Periodic minorants for the fluxonium potential 2φ² − 6 cos φ − 3 cos 2φ

A Josephson junction shunted by an inductor, at zero flux, has H = 4n² + V in units of its charging energy, with V = 2φ² − 6 cos φ − 3 cos 2φ. Here n = −i d/dφ, and φ runs over the whole line. Bound the two lowest levels, E₀ and E₁.

Bounds, including those on π² and E₁ − E₀, are rounded outwards (lower ones down, upper ones up). Gaps come from the printed numbers.

Replacing the cosines by −9 leaves an oscillator of frequency √32, so E₀ ≥ −6.18 and E₁ ≥ −0.52. To do better, take a whole number M, put z = cos(φ/M), and keep the first J of the positive terms in φ² = M²[2(1 − z) + (1/3)(1 − z)² + (4/45)(1 − z)³ + …], for |φ| ≤ πM. Neumann cuts at ±πM only lower the levels, so in each parity the lesser of the inner level and the least V outside is a lower bound. With M = 2, V > 69.4 outside, as π² > 9.8, and J = 1 gives V ≥ −24z⁴ + 12z² − 16z + 19 inside. The inner problem's lowest even and odd states ψ have the sign of a factor G, so μₜ = ∫zᵗGψ dφ are moments of a positive measure (Handy and Bessis). Write (H − E)Gh(z) = GR, with primes for d/dz. Then ∫GRψ dφ = 0 is their recursion.
For E₀, with G = 1 and μ₀ = 1:
  R = (z² − 1)h″ + zh′ + (−24z⁴ + 12z² − 16z + 19 − E)h
  −24μₜ₊₄ + 12μₜ₊₂ − 16μₜ₊₁ + [(t² + 19) − E]μₜ − t(t − 1)μₜ₋₂ = 0
  μ₄ = (19 − E − 16μ₁ + 12μ₂)/24
  μ₅ = (20μ₁ − Eμ₁ − 16μ₂ + 12μ₃)/24
  μ₆ = (15 − E − 16μ₁ + 58μ₂ − 2Eμ₂ − 32μ₃)/48
At E = −3.3,
  h = z⁶ − 2z⁵ + 1.6z⁴ − 0.6z³ + 0.3z² − 0.2z + 0.074
  h′ = 6z⁵ − 10z⁴ + 6.4z³ − 1.8z² + 0.6z − 0.2
  h″ = 30z⁴ − 40z³ + 19.2z² − 3.6z + 0.6
  R = −24z¹⁰ + 48z⁹ − 26.4z⁸ − 25.6z⁷ + 102.3z⁶ − 122.6z⁵ + 42.704z⁴ + 14.02z³ − 7.222z² − 2.244z + 1.0502
R is positive for −1 < z < 1, with minimum 0.0028 at z ≈ 0.855. As h > 0 too, the local energy E + R/h exceeds E, and E₀ > −3.3 (Barta).
For E₁, with G = sin(φ/4) and μ₀ = 1:
  R = (z² − 1)h″ + (2z + 1)h′ + (−24z⁴ + 12z² − 16z + 19.25 − E)h
  −24μₜ₊₄ + 12μₜ₊₂ − 16μₜ₊₁ + [0.25(4t² + 4t + 77) − E]μₜ + tμₜ₋₁ − t(t − 1)μₜ₋₂ = 0
  μ₄ = (77 − 4E − 64μ₁ + 48μ₂)/96
  μ₅ = (4 + 85μ₁ − 4Eμ₁ − 64μ₂ + 48μ₃)/96
  μ₆ = (61 − 4E − 48μ₁ + 250μ₂ − 8Eμ₂ − 128μ₃)/192
At E = 7.2,
  h = z⁸ − z⁶ + 0.6z⁵ + 0.7z⁴ − 0.1z³ + 0.18z² + 0.05z + 0.052
  h′ = 8z⁷ − 6z⁵ + 3z⁴ + 2.8z³ − 0.3z² + 0.36z + 0.05
  h″ = 56z⁶ − 30z⁴ + 12z³ + 8.4z² − 0.6z + 0.36
  R = −24z¹² + 36z¹⁰ − 30.4z⁹ + 55.25z⁸ + 33.6z⁷ − 115.57z⁶ + 5.63z⁵ + 57.947z⁴ − 13.885z³ − 5.627z² + 0.8305z + 0.3166
R is positive for −1 < z < 1, with minimum 0.0056 at z ≈ 0.791. Also h > 0, so E₁ > 7.2.

The table has the best bounds found for other M and J too, each with an exactly checked h. Diagonalization guides the choice of M, E and the highest moment, and the times leave out the lower orders run first. The gap is from E₀'s lower bound to its best upper bound, which is given below, relative to E₁ − E₀ ≈ 10.6.

M | J | highest moment in either parity | E₀ ≥ | E₁ ≥ | gap | seconds
2 | 1 | 20 | −3.012 | 7.47 | 0.0018 | 0.4
2 | 2 | 20 | −2.9943 | 7.601 | 1.3×10⁻⁴ | 0.4
3 | 1 | 24 | −3.0015 | 7.552 | 8.1×10⁻⁴ | 0.6
3 | 3 | 32 | −2.992928 | 7.61775 | 1.5×10⁻⁶ | 1
4 | 4 | 40 | −2.99291194 | 7.6180547 | 1.8×10⁻⁸ | 3
5 | 8 | 48 | −2.9929131 | 7.61805904 | 1.3×10⁻⁷ | 5

For M = 3 and J = 3 the potential is −96z⁶ + 144z⁴ − 25.6z³ − 43.2z² − 34.8z + 46.6. Moments up to z⁸, z¹², z¹⁶, z²⁰, z²⁴ and z³² give E₀ ≥ −5.7, −3.35, −3.020, −2.9945, −2.992993 and −2.992928.

From above, a Gaussian of variance v, and φ times it, have the energies
  1/v + 2v − 6 exp(−0.5v) − 3 exp(−2v)
  3/v + 6v − 6(1 − v) exp(−0.5v) − 3(1 − 4v) exp(−2v)

oscillator states of each parity | v | E₀ ≤ | E₁ ≤
1 | 0.4 | −2.960 | 7.77
4 | 0.4 | −2.99278 | 7.61898
12 | 0.4 | −2.99291175 | 7.61805923
45 | 0.3 | −2.99291175 | 7.61805923

So the best bounds put the transition energy E₁ − E₀ in [10.61097079, 10.61097117].